A Delsarte–Yudin test of an eigenspace embedding of the folded 7-cube as a ground state of −r on S²⁰

N = 64 classical particles lie on the unit sphere in ℝ²¹, and r is the chord between two. The energy E sums −r over all 2016 pairs, and E₀ is its minimum. The candidate is the vertices of the folded 7-cube, which is distance-regular with intersection array {7, 6, 5; 1, 2, 3}, projected on the eigenspace 3 of its adjacency matrix and normalized.

Bounds are rounded outwards (lower ones down, upper ones up). Unlike other decimals, differences from a bound (also as percentages) use its printed value.

A vertex has 7, 21, 35 others at graph distances 1, 2, 3. The eigenvalue equation for the inner products t_i at distance i reads 7t₁ = 3, 1 + 6t₂ = 3t₁, 2t₁ + 5t₃ = 3t₂, so they are 3/7, 1/21, −1/7. Their squares sum to 64/21 over all vertices, which confirms the dimension 64/(64/21) = 21.

With t = x·y = 1 − r²/2, a pair has f(t) = −(2 − 2t)^(1/2). The zonal polynomials of S²⁰ are P₁ = t, P₂ = (21t² − 1)/20, P₃ = (23t³ − 3t)/20, P₄ = (575t⁴ − 138t² + 3)/440, P₅ = (135t⁵ − 50t³ + 3t)/88, … Decimals are calculated from unrounded values, and then rounded.
t | partners n | f | P₂ | P₃ | P₄ | P₅
−1/7 | 35 | −1.511858 | −1/35 | 31/1715 | 127/132055 | −611/184877
1/21 | 21 | −1.380131 | −1/21 | −65/9261 | 1189/194481 | 709/453789
3/7 | 7 | −1.069045 | 1/7 | 9/343 | −177/26411 | −1467/184877
So E/N = ½ Σ n f = −44.69055. The candidate's structure factors S_k = 1 + Σ n P_k are S₁ = 0, S₂ = 0, S₃ = 736/441, S₄ = 113600/101871, S₅ = 204800/237699, so it's a 2-design. Any configuration's S_k are sums of squares, and for h = Σ c_k P_k,
2E/N = 64c₀ − h(1) + Σ n (f − h) + Σ_(k≥1) c_k S_k.
A bound needs h ≤ f and c₁, c₂, … ≥ 0.

Interpolating f at its own −1/7, −1/7, 1/21, 1/21, 3/7, 3/7 gives Newton coefficients −1.511858, 0.6614378, 0.1581706, 0.07925721, 0.07052256, 0.07559065, and h = −1.40547 + 0.720335 P₁ + 0.1803585 P₂ + 0.09928098 P₃ + 0.04019288 P₄ + 0.04927391 P₅. It proves E₀/N ≥ −44.8171, and misses the candidate by (c₃S₃ + c₄S₄ + c₅S₅)/2 ≈ 0.13.

In an ideal 3-design, the 63 partners would have Σt = −1, Σt² = 43/21, Σt³ = −1. Gauss quadrature puts them at the roots of 441t² + 210t − 11, with weights 7, 56. The divided differences of f at −11/21, −11/21, 1/21, 1/21 are
order 0: −1.745743, −1.745743, −1.380131, −1.380131
order 1: 0.572822, 0.639821, 0.7245688
order 2: 0.1172483, 0.1483087
order 3: 0.05435566
Newton's products expand as
t + 11/21 = 11/21 + P₁
(t + 11/21)² = 142/441 + (22/21) P₁ + (20/21) P₂
(t + 11/21)²(t − 1/21) = 320/9261 + (400/1127) P₁ + (20/21) P₂ + (20/23) P₃
So h = −1.406062 + 0.7149457 P₁ + 0.1634324 P₂ + 0.04726579 P₃. The slack f − h = (t + 11/21)²(t − 1/21)² f⁽⁴⁾(ξ)/24 is nonnegative, like every derivative of f. Hence E₀/N ≥ (64c₀ − h(1))/2 ≈ (64 × (−1.406062) − (−0.480418))/2, and
−44.7538 ≤ E₀/N ≤ −44.6905.

These bounds differ by 0.0633, which is 15% of the 0.420 saved over random positions. Of the slack, 4.3% comes from t = −1/7, 33.3% from t = 3/7 and 62.4% from S₃. The candidate is not a ground state: numerical descent reaches a verified E/N ≤ −44.7493, which is below the candidate's E/N by 0.0588, or 93% of the gap. So −44.7538 ≤ E₀/N ≤ −44.7493.

Lower degrees give −44.90 (degree 1, contacts at −0.016) and −44.777 (degree 2, contacts at −1, 0.017).